Heat-bath dynamics of a lattice gas with excluded distances

Each site of an infinite chain is empty (0) or holds a particle (1). There may be no pair of particles at distance 2. A configuration's weight has a factor 2 for each pair of particles at distance 1. At rate 1 each site is redrawn given all the others. Bound the generator's gap Δ in equilibrium.

All bounds are rounded outwards (lower ones down, upper ones up). The percentage width comes from the printed bounds, as does the percentage after “at least”, which is rounded down.

Minus the generator is H = Σhᵢ, with projectors hᵢ = 1 − (conditional average over site i). In each context, with a dot for that site, the odds of 0:1 are
1:1 in 00·00
1:2 in 00·10 01·00
Elsewhere its value is forced.
The moves connect all fillings of 3 or more sites, so only constants are invariant.

Path coupling gives Δ ≥ κ if a one-site difference between two copies always heals faster, by κ, than it spreads. It spreads to a neighbour at the difference of that neighbour's two flip rates. The worst contexts, one for each net rate:
context | healing rate | spreading rates at offsets −2,−1,1,2 | net
1000·0001 | 1 | 0, 1/6, 1/6, 0 | 2/3
0000·0011 | 1 | 1/2, 1/6, 0, 0 | 1/3
0000·0001 | 1 | 1/2, 1/6, 1/6, 0 | 1/6
0000·0000 | 1 | 1/2, 1/6, 1/6, 1/2 | −1/3
0001·0010 | 1 | 2/3, 1/6, 0, 2/3 | −1/2
So it fails.

H² is H plus anticommutators, and only nearby ones can be negative. They obey {hᵢ,hⱼ} ≥ −c(hᵢ + hⱼ), with c the largest canonical correlation below 1 between the two sites, given the rest. The leading cases at each distance, one for each nonzero value:
context | joint weights | c²
00··00 | [[1,1], [1,2]] | 1²/(2·3·2·3) = 1/36
00·0·00 | [[1,1], [1,0]] | 1²/(2·1·2·1) = 1/4
00·0·10 | [[1,2], [1,0]] | 2²/(3·1·2·2) = 1/3
00·1·00 | [[1,2], [2,0]] | 4²/(3·2·3·2) = 4/9
So c ≤ 1/6 and 2/3 at distances 1 and 2: H² ≥ (1 − 2Σc)H has coefficient −2/3 and fails.

The transfer matrix on 00, 01, 10, 11 is [[1,1,0,0], [0,0,1,2], [1,0,0,0], [0,0,1,0]]. From x⁴ − x³ − x − 2 = 0 its top eigenvalue is 1.725, with left vector (1, 0.5796, 0.7253, 0.6719) and right (1, 0.7253, 0.5796, 0.3359). Unrounded, these give P(000) = 0.280, P(001) = 0.203, P(010) = 0.0942, P(011) = 0.109, P(100) = 0.203, P(110) = 0.109, which add up to 1 before rounding.

Upper bounds. A test function Σₓe^(ikx)uₓ gives Δ ≤ f/S, its Dirichlet form over its variance, per site. Below, [w] is 1 where the string w occurs and 0 elsewhere. For u = [0] at k = π/2, f sums probability × rate × |change|² over one direction of each move that contributes: (1→0)1 0.109 × 1/3 × 1; 0(1→0)0 0.0942 × 1/2 × 1; 1(1→0) 0.109 × 1/3 × 1. S is the Fourier sum of the covariances at all distances, and both come from unrounded values. The best few distinct bounds from each length of string, with k the best multiple of π/2 or π/3 for each u:
u | mean | covariance at distance 0, 1, … | k | S | f | Δ ≤
[0] | 0.687 | 0.215, 0.0115, −0.0978 | π/2 | 0.566 | 0.120 | 0.213
[00] | 0.484 | 0.250, 0.0463, −0.0716 | π/2 | 0.518 | 0.167 | 0.323
[01] | 0.203 | 0.162, −0.0414, −0.0414 | π/2 | 0.339 | 0.120 | 0.354
[001] | 0.203 | 0.162, −0.0414, −0.0414 | π/2 | 0.339 | 0.120 | 0.354
[011] | 0.109 | 0.0973, −0.0119, −0.0119 | π/2 | 0.160 | 0.0728 | 0.455
[0011] | 0.109 | 0.0973, −0.0119, −0.0119, −0.0119 | π/2 | 0.160 | 0.0728 | 0.455
Optimizing u on 3, 4, 5, 7, 9 sites (2, 3, 6, 15, 40 parameters, 0.06 s) gives Δ ≤ 0.207, 0.207, 0.18721, 0.18697, 0.18694 at k = 23π/48.

Lower bounds. Let εₘ be the least nonzero level of m consecutive terms with the worst fixed boundary. Terms more than 2 apart commute, so their products are ≥ 0, and ‖h‖ ≤ 1. Squaring the block and adding its translates, as Knabe did, then gives Δ ≥ (mεₘ − 2²)/(m − 2), which no length below makes positive. A semidefinite program also finds a γ for which H² − γH splits into positive m-term pieces and positive distant products, so Δ ≥ γ.
m | largest matrix | εₘ ≥ | that boundary | unknowns in the program | γ | seconds
3 | 6 | 1/3 | 01…10 | 12 | fails (≈ −0.24) | 0.02
4 | 9 | 0.3484 | 00…00 | 43 | fails (≈ −0.22) | 0.03
5 | 15 | 0.2997 | 00…10 | 130 | 0.126 | 0.1
6 | 25 | 0.2801 | 00…00 | 371 | 0.131 | 0.2
7 | 40 | 0.2643 | 01…10 | 1020 | 0.1833 | 0.6
8 | 64 | 0.2539 | 00…00 | 2754 | 0.1856 | 5
9 | 104 | 0.2469 | 00…00 | 7344 | 0.18632 | 59

So 0.18632 ≤ Δ ≤ 0.18694, a width of 0.33% of the upper bound. The level ε₉ exceeds Δ by at least 32%.